He₃⁴⁺ as an unsymmetric line: a lower bound from the local energy of a Jastrow function, built term by term from a shortlist

Two electrons move around these fixed nuclei, with positions (x, y, z) in bohr:
  1: charge 2 at (0, 0, 0.093)
  2: charge 2 at (0, 0, 0.793)
  3: charge 2 at (0, 0, −0.887)
E is the ground-state energy. In atomic units, without the constant repulsion between the nuclei, H = −∇²/2 + V, where ∇ acts on the coordinates of both electrons, u is the distance between them, and V is 1/u plus the sum over electrons and nuclei of −(charge)/(distance). Write Δ for ∇².
A variational calculation with many Gaussians gives −12.310, a little above E (computed). The task is to prove a lower bound without a basis set.

Terms that are alike share a coefficient, and are written as sums:
  Σ is over all the nuclei
  Σ_A is over nucleus 1
  Σ_B is over nucleus 2
  Σ_C is over nucleus 3
  Σ_K is over the pair (1, 2), 0.70 apart
  Σ_M is over the pair (2, 3), 1.7 apart
Inside a sum, a is an electron's distance from the first nucleus and b from the second. So |∇a| = 1 and Δa = 2/a, and c = ∇a·∇b is the cosine of the angle between the directions to the two nuclei. Also r² = x² + y² + z². A term for one electron stands for its sum over both.
Terms for both electrons depend on u and, inside a sum, on the electrons' distances a₁ and a₂ from the nucleus, on Hylleraas's coordinates s = a₁ + a₂ and t = a₁ − a₂, and on the scalar product h of their positions measured from it. In those terms p = a₁a₂, and c is instead h/p, the cosine of the angle between the electrons. Then
  |∇s|² = 2, |∇t|² = 2, |∇u|² = 2, |∇h|² = (s² + t²)/2, ∇s·∇t = 0, ∇s·∇u = s(1 − c)/u, ∇s·∇h = sc, ∇t·∇u = t(1 + c)/u, ∇t·∇h = −tc, ∇u·∇h = −u, Δs = 2s/p, Δt = −2t/p, Δu = 4/u, Δh = 0.

The local energy of φ = exp(−S) is
  W = Hφ/φ = V + ΔS/2 − |∇S|²/2.
For any state ψ, integration by parts gives ⟨ψ|H − W|ψ⟩ = ∫|∇ψ − ψ∇φ/φ|²/2 ≥ 0, so E ≥ inf W (Barta's inequality). Here S must be finite inside the region. It may have cusps, but no kink across a surface, which would add a delta function to W. W is concave in the coefficients of S, so optimizing them is a convex problem with one constraint for each configuration, and only a few constraints are active. Adding a multiple of f to S changes W at the rate Δf/2 − ∇S·∇f. It can raise the best bound by at most its coefficient times the sum of these rates, weighted by the active constraints' Lagrange multipliers. Limits are for ε → 0⁺. Where W diverges, the constraint is that its leading coefficient is not negative, and the rates are those of that coefficient. The rates use the printed coefficients. Multipliers and optimized values are only computed. The multipliers add up to 1, apart from those where W diverges, and negligible ones are left out. “Proved” means that W ≥ the bound was verified for all configurations by interval arithmetic on boxes, with 1/r as a coordinate far away, and with each pole bounded through its coefficient. In six dimensions that is costly, so only the last S is proved. To keep it affordable, the optimization holds the coefficient of each pole at a nucleus above 0.024, and that of 1/u above 0.15. The proved bound is rounded down, and the gaps and the final percentage come from the printed energies.

Start with S = α Σ_A(a) + β Σ_B(a) + γ Σ_C(a), a product of orbitals on all the nuclei. W's poles at the nuclei must not be negative, so α ≥ 2, β ≥ 2 and γ ≥ 2. But far away all the ∇a are parallel, so |∇S|² tends to at least 72, and the best bound is only −36. S needs each cusp only near its own nucleus.

The first new term comes from a scan of logarithms and reciprocals of sums over the nuclei, with constants sized from the charges and the variational calculation. Every candidate in turn is added, with all the coefficients roughly optimized, and one is picked by how much of the gap to the computed E it closes, with a penalty for its length. The other candidates shown are sampled afterwards, favouring those that gain, but leaving out any that beat it or nearly tie.

Round 1. About 80 candidates are tried for a term δf, including these:
  f = ln(Σ(exp(−4a))), for which, with m for the sum, ∇m = Σ((−4 exp(−4a))∇a), Δm = Σ((16 − 8/a) exp(−4a)) and Δf = Δm/m − |∇m|²/m².
  f = ln(Σ(exp(−2a))), for which, with m for the sum, ∇m = Σ((−2 exp(−2a))∇a), Δm = Σ((4 − 4/a) exp(−2a)) and Δf = Δm/m − |∇m|²/m².
  f = ln(Σ(1/(1 + a²))), for which, with m for the sum, ∇m = Σ((−2a/(1 + a²)²)∇a), Δm = Σ(8a²/(1 + a²)³ − 6/(1 + a²)²) and Δf = Δm/m − |∇m|²/m².
With all the coefficients optimized again:
  f | best δ | bound
  ln(Σ(exp(−4a))) | −0.43 | −14.2
  ln(Σ(exp(−2a))) | −1.1 | −13.2
  ln(Σ(1/(1 + a²))) | no gain (meaning under about 1% of what is left to gain)
Keep ln(Σ(exp(−2a))), so that S = α Σ_A(a) + β Σ_B(a) + γ Σ_C(a) + δ ln(Σ(exp(−2a))).
Refined further, the optimum has δ ≈ −1.13, γ ≈ 0.161, β ≈ 0.276 and α ≈ 0.394, and before rounding gives inf W ≈ −13.18 (computed), which leaves a gap of 0.87 to the computed E.
At the optimum, the active constraints are:
  (1) electron 1 at (0.47, 0, 0.15), 0.47 from nucleus 1; electron 2 at (−0.48, 0, 0.15), 0.48 from nucleus 1; u ≈ 0.95: multiplier 0.72
  (2) electron 1 at (−0.01, 0, 0.99), 0.20 from nucleus 2; electron 2 at (0.11, 0, −0.08), 0.21 from nucleus 1; u ≈ 1.1: multiplier 0.28
  (3) electron 1 at (ε, 0, 0.093), on nucleus 1; electron 2 at (0.7, 0, −4.8), 4.0 from nucleus 3; u ≈ 4.9: εW → α − 1.44δ − 2 (to three digits), multiplier 0.13

Later terms often gain nothing until others are there, so a larger search, which is not shown, first makes a shortlist. From about 250 simple terms, sized in the same way, it adds many to S, picking each to reduce the mean square of W's shortfall below a goal near the computed E. It then drops the least useful of them until nine are left, and repeats the adding and dropping twice more.
The later rounds go back to the S of round 1, and only decide in what order to add these terms, and when to stop. Each optimizes roughly with every unused one, then fully with the three that look best, and keeps the best of those. Their pairs are tried too, and the best pair is kept instead if it does clearly better and none of the three gains much alone. Only then are the pairs shown, without near-ties. A few other terms are drawn at random for comparison. They are never kept, and are left out if they nearly tie with the best of the three, or beat it.

Round 2. The shortlist has nine candidates for a term ηf, and these look best:
  f = u/(2 + u), Δf = 4/(u(2 + u)) − 8/(2 + u)² + 4u/(2 + u)³.
  f = ln(Σ_A(exp(−2.5a)) + Σ_B(exp(−2.5a)) + 1.5 Σ_C(exp(−2.5a))).
  f = 1/Σ(a), for which, with m for the sum, ∇m = Σ((1)∇a), Δm = Σ(2/a) and Δf = 2|∇m|²/m³ − Δm/m².
Others, for comparison:
  f = Σ_A(1/(0.5 + a²)), Δf = Σ_A(8a²/(0.5 + a²)³ − 6/(0.5 + a²)²).
  f = Σ_A(h/(2 + s)²), Δf = Σ_A(−4hs/(p(2 + s)³) − 4sc/(2 + s)³ + 12h/(2 + s)⁴).
With all the coefficients optimized again:
  f | rates at (1), (2), (3) | weighted sum | best η | bound
  u/(2 + u) | −0.78, −0.76, 0 | −0.77 | −0.56 | −12.81
  ln(Σ_A(exp(−2.5a)) + Σ_B(exp(−2.5a)) + 1.5 Σ_C(exp(−2.5a))) | 3.5, −7.4, −1.9 | 0.20 | 0.78 | −13.09
  1/Σ(a) | 0.77, −0.54, −0.35 | 0.36 | 0.26 | −13.13
  Σ_A(1/(0.5 + a²)) | 2.0, −3.4, 0 | 0.49 | no gain
  Σ_A(h/(2 + s)²) | 0.31, 0.27, 0 | 0.30 | 0.95 | −12.97
Keep u/(2 + u), so that S = α Σ_A(a) + β Σ_B(a) + γ Σ_C(a) + δ ln(Σ(exp(−2a))) + ηu/(2 + u).
Refined further, the optimum has η ≈ −0.561, δ ≈ −1.13, γ ≈ 0.137, β ≈ 0.279 and α ≈ 0.458, and before rounding gives inf W ≈ −12.81 (computed), which leaves a gap of 0.50.
At the optimum, the active constraints are:
  (1) electron 1 at (0.23, 0, 0.08), 0.23 from nucleus 1; electron 2 at (1.11, 0, −0.07), 1.1 from nucleus 1; u ≈ 0.89: multiplier 0.41
  (2) electron 1 at (0.33, 0, 0.57), 0.40 from nucleus 2; electron 2 at (0.32, 0, −0.21), 0.44 from nucleus 1; u ≈ 0.78: multiplier 0.3
  (3) electron 1 at (0.06, 0, 0.99), 0.21 from nucleus 2; electron 2 at (0.3, 0, −0.11), 0.36 from nucleus 1; u ≈ 1.1: multiplier 0.26
  (4) electron 1 at (0.45, 0, −0.13), 0.50 from nucleus 1; electron 2 at (−0.43, 0, 0.38), 0.52 from nucleus 1; u ≈ 1.0: multiplier 0.03

Round 3. The shortlist has eight candidates for a term ζf, and these look best:
  f = Σ(t²/(1 + u)²), Δf = Σ(4/(1 + u)² − 4t²/(p(1 + u)²) − 8t²(2 + c)/(u(1 + u)³) + 12t²/(1 + u)⁴).
  f = Σ(t²/(0.5 + s + u)²), Δf = Σ(4/(0.5 + s + u)² − 4t²/(p(0.5 + s + u)²) − 8t²(2 + c)/(u(0.5 + s + u)³) − 4st²/(p(0.5 + s + u)³) + 12st²(1 − c)/(u(0.5 + s + u)⁴) + 24t²/(0.5 + s + u)⁴).
  f = ln(Σ_A(exp(−2.5a)) + Σ_B(exp(−2.5a)) + 1.5 Σ_C(exp(−2.5a))).
Others, for comparison:
  f = Σ(u/(1 + s)²), Δf = Σ(4/(u(1 + s)²) − 4s(1 − c)/(u(1 + s)³) − 4su/(p(1 + s)³) + 12u/(1 + s)⁴).
  f = Σ_A(u/(0.5 + s)), Δf = Σ_A(4/(u(0.5 + s)) − 2s(1 − c)/(u(0.5 + s)²) − 2su/(p(0.5 + s)²) + 4u/(0.5 + s)³).
  f = ln(0.05 + r²), Δf = 6/(0.05 + r²) − 4r²/(0.05 + r²)².
With all the coefficients optimized again:
  f | rates at (1), (2), (3), (4) | weighted sum | best ζ | bound
  Σ(t²/(1 + u)²) | −3.2, −1.0, −1.2, 1.2 | −1.9 | −0.077 | −12.74
  Σ(t²/(0.5 + s + u)²) | −1.0, 0.058, −0.15, 0.56 | −0.41 | −0.077 | −12.79
  ln(Σ_A(exp(−2.5a)) + Σ_B(exp(−2.5a)) + 1.5 Σ_C(exp(−2.5a))) | 2.2, 0.39, −3.1, 2.7 | 0.29 | 0.33 | −12.78
  Σ(u/(1 + s)²) | 1.0, 0.46, −1.2, −1.1 | 0.20 | 0.13 | −12.80
  Σ_A(u/(0.5 + s)) | 1.3, 0.44, −0.98, −1.7 | 0.36 | 0.094 | −12.78
  ln(0.05 + r²) | 4.4, −1.2, −2.6, −4.8 | 0.62 | no gain
Keep Σ(t²/(1 + u)²), so that S = α Σ_A(a) + β Σ_B(a) + γ Σ_C(a) + δ ln(Σ(exp(−2a))) + ηu/(2 + u) + ζ Σ(t²/(1 + u)²).
Refined further, the optimum has ζ ≈ −0.0785, η ≈ −0.729, δ ≈ −1.1, γ ≈ 0.188, β ≈ 0.311 and α ≈ 0.459, and before rounding gives inf W ≈ −12.74 (computed), which leaves a gap of 0.43.
At the optimum, the active constraints are:
  (1) electron 1 at (0.24, 0, 0.12), 0.24 from nucleus 1; electron 2 at (0.42, 0, 0.59), 0.47 from nucleus 2; u ≈ 0.50: multiplier 0.38
  (2) electron 1 at (0.47, 0, −0.04), 0.49 from nucleus 1; electron 2 at (−0.43, 0, 0.33), 0.49 from nucleus 1; u ≈ 0.97: multiplier 0.31
  (3) electron 1 at (0.02, 0, −1.21), 0.32 from nucleus 3; electron 2 at (0.36, 0, 0.27), 0.40 from nucleus 1; u ≈ 1.5: multiplier 0.27
  (4) electron 1 at (0.05, 0, 1), 0.21 from nucleus 2; electron 2 at (0.39, 0, −0.03), 0.41 from nucleus 1; u ≈ 1.1: multiplier 0.04
  (5) electron 1 at (ε, 0, 0.793), on nucleus 2; electron 2 at (0.9/ε, 0, 0.4/ε), far away: εW → β − 1.56δ − 2 (to three digits), multiplier 0.17

Round 4. The shortlist has seven candidates for a term κf, and these look best:
  f = 1/Σ(a).
  f = Σ(t²/(0.5 + s)²), Δf = Σ(4/(0.5 + s)² − 4t²/(p(0.5 + s)²) − 4st²/(p(0.5 + s)³) + 12t²/(0.5 + s)⁴).
  f = ln(Σ_A(exp(−2.5a)) + Σ_B(exp(−2.5a)) + 1.5 Σ_C(exp(−2.5a))).
Others, for comparison:
  f = Σ_B(1/(0.05 + a²)), Δf = Σ_B(8a²/(0.05 + a²)³ − 6/(0.05 + a²)²).
  f = Σ_M((a − b)³), Δf = Σ_M(−6a²/b + 30a + 6b²/a − 30b − 12ac + 12bc).
With all the coefficients optimized again:
  f | rates at (1), (2), (3), (4), (5) | weighted sum | best κ | bound
  1/Σ(a) | −0.11, 0.58, 0.68, 0.82, −0.18 | 0.32 | 0.28 | −12.686
  Σ(t²/(0.5 + s)²) | 1.2, 1.5, 0.39, −0.12, 0 | 1.0 | 0.044 | −12.717
  ln(Σ_A(exp(−2.5a)) + Σ_B(exp(−2.5a)) + 1.5 Σ_C(exp(−2.5a))) | −1.1, 2.7, 0.77, −1.8, −2.1 | 0.20 | 0.44 | −12.693
  Σ_B(1/(0.05 + a²)) | 32, 15, 11, 24, 0 | 21 | no gain
  Σ_M((a − b)³) | −8.7, −5.3, −27, 34, 8.5 | −9.4 | no gain
Keep 1/Σ(a), so that S = α Σ_A(a) + β Σ_B(a) + γ Σ_C(a) + δ ln(Σ(exp(−2a))) + ηu/(2 + u) + ζ Σ(t²/(1 + u)²) + κ/Σ(a).
Refined further, the optimum has κ ≈ 0.28, ζ ≈ −0.104, η ≈ −0.748, δ ≈ −1.14, γ ≈ 0.175, β ≈ 0.291 and α ≈ 0.506, and before rounding gives inf W ≈ −12.69 (computed), which leaves a gap of 0.38.
At the optimum, the active constraints are:
  (1) electron 1 at (0.33, 0, 0.29), 0.38 from nucleus 1; electron 2 at (−0.02, 0, −1.53), 0.64 from nucleus 3; u ≈ 1.9: multiplier 0.41
  (2) electron 1 at (−0.12, 0.32, 0.39), 0.45 from nucleus 1; electron 2 at (0.44, 0, −0.14), 0.50 from nucleus 1; u ≈ 0.83: multiplier 0.38
  (3) electron 1 at (0.16, 0, 0), 0.19 from nucleus 1; electron 2 at (0.56, 0, −0.22), 0.64 from nucleus 1; u ≈ 0.46: multiplier 0.16
  (4) electron 1 at (0.14, 0, 0.21), 0.18 from nucleus 1; electron 2 at (0.29, 0, 0.54), 0.38 from nucleus 2; u ≈ 0.36: multiplier 0.05
  (5) electron 1 at (ε, 0, 0.793), on nucleus 2; electron 2 at (0.9/ε, 0, 0.4/ε), far away: εW → β − 1.56δ − 0.177κ − 2 (to three digits), multiplier 0.68

Round 5. The shortlist has six candidates for a term νf, and these look best:
  f = ln(Σ_A(exp(−2.5a)) + Σ_B(exp(−2.5a)) + 1.5 Σ_C(exp(−2.5a))).
  f = Σ_B(a²/(2 + a)), Δf = Σ_B(6/(2 + a) − 6a/(2 + a)² + 2a²/(2 + a)³).
  f = Σ_M(ln(0.05 + ab)), Δf = Σ_M(2a/(b(0.05 + ab)) + 2b/(a(0.05 + ab)) + 2c/(0.05 + ab) − a²/(0.05 + ab)² − b²/(0.05 + ab)² − 2abc/(0.05 + ab)²).
Another, for comparison:
  f = Σ_A(u/(1 + s)²), Δf = Σ_A(4/(u(1 + s)²) − 4s(1 − c)/(u(1 + s)³) − 4su/(p(1 + s)³) + 12u/(1 + s)⁴).
With all the coefficients optimized again:
  f | rates at (1), (2), (3), (4), (5) | weighted sum | best ν | bound
  ln(Σ_A(exp(−2.5a)) + Σ_B(exp(−2.5a)) + 1.5 Σ_C(exp(−2.5a))) | 4.12, 1.49, −2.25, −5.99, −2.09 | 0.17 | 0.43 | −12.637
  Σ_B(a²/(2 + a)) | −1.5, 0.44, −0.28, 1.8, 0 | −0.40 | −0.11 | −12.644
  Σ_M(ln(0.05 + ab)) | −5.1, −1.2, −0.88, 1.7, 34 | 21 | 0.0014 | −12.669
  Σ_A(u/(1 + s)²) | −0.023, −0.40, 1.3, 1.8, 0 | 0.14 | 0.086 | −12.679
Keep ln(Σ_A(exp(−2.5a)) + Σ_B(exp(−2.5a)) + 1.5 Σ_C(exp(−2.5a))), so that S = α Σ_A(a) + β Σ_B(a) + γ Σ_C(a) + δ ln(Σ(exp(−2a))) + ηu/(2 + u) + ζ Σ(t²/(1 + u)²) + κ/Σ(a) + ν ln(Σ_A(exp(−2.5a)) + Σ_B(exp(−2.5a)) + 1.5 Σ_C(exp(−2.5a))).
Refined further, the optimum has ν ≈ 0.425, κ ≈ 0.249, ζ ≈ −0.115, η ≈ −0.738, δ ≈ −1.74, γ ≈ 0.157, β ≈ 0.238 and α ≈ 0.431, and before rounding gives inf W ≈ −12.64 (computed), which leaves a gap of 0.33.
At the optimum, the active constraints with the largest multipliers, apart from those where W diverges, are:
  (1) electron 1 at (−0.45, 0.01, 0.13), 0.45 from nucleus 1; electron 2 at (0.45, 0, 0.13), 0.45 from nucleus 1; u ≈ 0.90: multiplier 0.28
  (2) electron 1 at (0.23, 0, 0.05), 0.23 from nucleus 1; electron 2 at (0.62, 0, −0.43), 0.77 from nucleus 3; u ≈ 0.62: multiplier 0.23
  (3) electron 1 at (0.16, 0.26, 0.14), 0.31 from nucleus 1; electron 2 at (0.68, 0, −0.49), 0.79 from nucleus 3; u ≈ 0.86: multiplier 0.22
  (4) electron 1 at (−0.25, 0, 0.12), 0.25 from nucleus 1; electron 2 at (6, 0, 0.2), 6.0 from nuclei 1 and 2; u ≈ 6.3: multiplier 0.16

Round 6. The shortlist has five candidates for a term τf, and these look best:
  f = Σ_M((a − b)²/(a + b)²), Δf = Σ_M(4(a − b)/(a(a + b)²) − 4(a − b)/(b(a + b)²) + 4(1 − c)/(a + b)² − 4(a − b)²/(a(a + b)³) − 4(a − b)²/(b(a + b)³) + 12(1 + c)(a − b)²/(a + b)⁴).
  f = Σ_B(a²/(2 + a)).
  f = Σ_M(ln(0.05 + ab)).
Others, for comparison:
  f = Σ(h²/(2 + s)⁴), Δf = Σ((s² + t²)/(2 + s)⁴ − 8h²s/(p(2 + s)⁵) − 16hsc/(2 + s)⁵ + 40h²/(2 + s)⁶).
  f = Σ_A(ln(2 + s + u)), Δf = Σ_A(4/(u(2 + s + u)) + 2s/(p(2 + s + u)) − 4/(2 + s + u)² − 2s(1 − c)/(u(2 + s + u)²)).
  f = Σ_K(a/(0.2 + b)), Δf = Σ_K(2/(a(0.2 + b)) − 2a/(b(0.2 + b)²) − 2c/(0.2 + b)² + 2a/(0.2 + b)³).
With all the coefficients optimized again:
  f | best τ | bound
  Σ_M((a − b)²/(a + b)²) | −0.046 | −12.61
  Σ_B(a²/(2 + a)) | −0.12 | −12.58
  Σ_M(ln(0.05 + ab)) | 0.0017 | −12.59
  Σ(h²/(2 + s)⁴) | no gain
  Σ_A(ln(2 + s + u)) | no gain
  Σ_K(a/(0.2 + b)) | −0.0035 | −12.59
Keep Σ_B(a²/(2 + a)), so that S = α Σ_A(a) + β Σ_B(a) + γ Σ_C(a) + δ ln(Σ(exp(−2a))) + ηu/(2 + u) + ζ Σ(t²/(1 + u)²) + κ/Σ(a) + ν ln(Σ_A(exp(−2.5a)) + Σ_B(exp(−2.5a)) + 1.5 Σ_C(exp(−2.5a))) + τ Σ_B(a²/(2 + a)).
Refined further, the optimum has τ ≈ −0.125, ν ≈ 0.427, κ ≈ 0.422, ζ ≈ −0.111, η ≈ −0.728, δ ≈ −1.75, γ ≈ 0.137, β ≈ 0.266 and α ≈ 0.516, and before rounding gives inf W ≈ −12.584 (computed), which leaves a gap of 0.27.
At the optimum, the active constraints are:
  (1) electron 1 at (−0.36, 0, 0.25), 0.39 from nucleus 1; electron 2 at (0.78, 0, −0.39), 0.92 from nuclei 1 and 3; u ≈ 1.3: multiplier 0.44
  (2) electron 1 at (0.05, 0, −0.08), 0.18 from nucleus 1; electron 2 at (0.2, 0, −0.5), 0.44 from nucleus 3; u ≈ 0.45: multiplier 0.17
  (3) electron 1 at (0.06, 0, 1.12), 0.33 from nucleus 2; electron 2 at (0.69, 0, −0.37), 0.83 from nucleus 1; u ≈ 1.6: multiplier 0.15
  (4) electron 1 at (0.37, 0, 0.03), 0.38 from nucleus 1; electron 2 at (−0.07, 0, 1.23), 0.44 from nucleus 2; u ≈ 1.3: multiplier 0.14
  (5) electron 1 at (0.15, 0, 0.21), 0.19 from nucleus 1; electron 2 at (0.29, 0, 0.62), 0.34 from nucleus 2; u ≈ 0.43: multiplier 0.1
  (6) electron 1 at (ε, 0, 0.793), on nucleus 2; electron 2 at (0.9/ε, 0, 0.4/ε), far away: εW → β − 1.56δ − 0.177κ − 2.09ν − 2 (to three digits), multiplier 0.44

Round 7. The shortlist has four candidates for a term ξf, and these look best:
  f = Σ(t²/(0.5 + s + u)²).
  f = Σ_M(ln(0.05 + ab)).
  f = Σ(t²/(0.5 + s)²).
Others, for comparison:
  f = Σ(t²/(1 + s + u)²), Δf = Σ(4/(1 + s + u)² − 4t²/(p(1 + s + u)²) − 8t²(2 + c)/(u(1 + s + u)³) − 4st²/(p(1 + s + u)³) + 12st²(1 − c)/(u(1 + s + u)⁴) + 24t²/(1 + s + u)⁴).
  f = Σ_C(ln(0.05 + a²)), Δf = Σ_C(6/(0.05 + a²) − 4a²/(0.05 + a²)²).
With all the coefficients optimized again:
  f | rates at (1), (2), (3), (4), (5), (6) | weighted sum | best ξ | bound
  Σ(t²/(0.5 + s + u)²) | 0.35, −0.81, 0.37, 0.25, −0.53, 0 | 0.054 | no gain
  Σ_M(ln(0.05 + ab)) | −2.9, 3.5, −7.4, −6.0, 1.4, 34 | 12 | 0.00093 | −12.577
  Σ(t²/(0.5 + s)²) | 0.68, 0.97, 0.82, 0.74, 0.94, 0 | 0.78 | 0.052 | −12.560
  Σ(t²/(1 + s + u)²) | 0.24, −0.26, 0.24, 0.12, −0.16, 0 | 0.098 | 0.18 | −12.575
  Σ_C(ln(0.05 + a²)) | −2.6, 12, −4.6, −2.5, −1.6, 0 | −0.30 | no gain
Some pairs, as ξf + θg:
  f | g | best ξ, θ | bound
  Σ_M(ln(0.05 + ab)) | Σ(t²/(0.5 + s + u)²) | 0.0010, −0.023 | −12.576
  Σ(t²/(0.5 + s)²) | Σ(t²/(0.5 + s + u)²) | 0.076, −0.12 | −12.549
  Σ(t²/(0.5 + s)²) | Σ_M(ln(0.05 + ab)) | 0.079, 0.0012 | −12.553
Keep Σ(t²/(0.5 + s)²) and Σ(t²/(0.5 + s + u)²), so that S = α Σ_A(a) + β Σ_B(a) + γ Σ_C(a) + δ ln(Σ(exp(−2a))) + ηu/(2 + u) + ζ Σ(t²/(1 + u)²) + κ/Σ(a) + ν ln(Σ_A(exp(−2.5a)) + Σ_B(exp(−2.5a)) + 1.5 Σ_C(exp(−2.5a))) + τ Σ_B(a²/(2 + a)) + ξ Σ(t²/(0.5 + s)²) + θ Σ(t²/(0.5 + s + u)²).
Refined further, the optimum has θ ≈ −0.12, ξ ≈ 0.077, τ ≈ −0.171, ν ≈ 0.427, κ ≈ 0.419, ζ ≈ −0.107, η ≈ −0.783, δ ≈ −1.75, γ ≈ 0.116, β ≈ 0.269 and α ≈ 0.532, and before rounding gives inf W ≈ −12.549 (computed), which leaves a gap of 0.24.
At the optimum, the active constraints with the largest multipliers, apart from those where W diverges, are:
  (1) electron 1 at (−0.268, 0.001, 0.258), 0.31 from nucleus 1; electron 2 at (0.952, 0, −0.453), 1.0 from nucleus 3; u ≈ 1.4: multiplier 0.456
  (2) electron 1 at (0.03, 0, 1.02), 0.23 from nucleus 2; electron 2 at (0.58, 0, −0.39), 0.75 from nucleus 1; u ≈ 1.5: multiplier 0.24
  (3) electron 1 at (0.03, 0, −0.1), 0.20 from nucleus 1; electron 2 at (0.23, 0, −0.48), 0.47 from nucleus 3; u ≈ 0.43: multiplier 0.17
  (4) electron 1 at (0.14, 0.27, 0.15), 0.31 from nucleus 1; electron 2 at (0.48, 0, 0.25), 0.51 from nucleus 1; u ≈ 0.45: multiplier 0.07

Round 8. The shortlist has two candidates for a term ωf:
  f = Σ_M(ln(0.05 + ab)).
  f = Σ_M((a − b)²/(a + b)²).
With all the coefficients optimized again:
  f | best ω | bound
  Σ_M(ln(0.05 + ab)) | no gain
  Σ_M((a − b)²/(a + b)²) | no gain
One pair, as ωf + σg:
  f | g | best ω, σ | bound
  Σ_M((a − b)²/(a + b)²) | Σ_M(ln(0.05 + ab)) | 0.11, 0.015 | −12.525
Keep Σ_M((a − b)²/(a + b)²) and Σ_M(ln(0.05 + ab)), so that S = α Σ_A(a) + β Σ_B(a) + γ Σ_C(a) + δ ln(Σ(exp(−2a))) + ηu/(2 + u) + ζ Σ(t²/(1 + u)²) + κ/Σ(a) + ν ln(Σ_A(exp(−2.5a)) + Σ_B(exp(−2.5a)) + 1.5 Σ_C(exp(−2.5a))) + τ Σ_B(a²/(2 + a)) + ξ Σ(t²/(0.5 + s)²) + θ Σ(t²/(0.5 + s + u)²) + ω Σ_M((a − b)²/(a + b)²) + σ Σ_M(ln(0.05 + ab)).
Refined further, the optimum has σ ≈ 0.015, ω ≈ 0.113, θ ≈ −0.173, ξ ≈ 0.0764, τ ≈ −0.241, ν ≈ 0.506, κ ≈ 0.315, ζ ≈ −0.101, η ≈ −0.8, δ ≈ −1.87, γ ≈ 0.143, β ≈ 0.35 and α ≈ 0.417, and before rounding gives inf W ≈ −12.525 (computed), which leaves a gap of 0.22.

With the coefficients rounded one at a time, optimizing the rest again, and with room left for the interval arithmetic,
  S = 0.428 Σ_A(a) + 0.336 Σ_B(a) + 0.15 Σ_C(a) − 1.86 ln(Σ(exp(−2a))) − 0.8u/(2 + u) − 0.09 Σ(t²/(1 + u)²) + 0.33/Σ(a) + 0.5 ln(Σ_A(exp(−2.5a)) + Σ_B(exp(−2.5a)) + 1.5 Σ_C(exp(−2.5a))) − 0.2 Σ_B(a²/(2 + a)) + 0.07 Σ(t²/(0.5 + s)²) − 0.2 Σ(t²/(0.5 + s + u)²) + 0.1 Σ_M((a − b)²/(a + b)²) + 0.01 Σ_M(ln(0.05 + ab))
is proved to give E ≥ −12.55. Without the electrons' repulsion the energy would be −13.692 (computed), so the bound recovers about 83% of what the repulsion adds.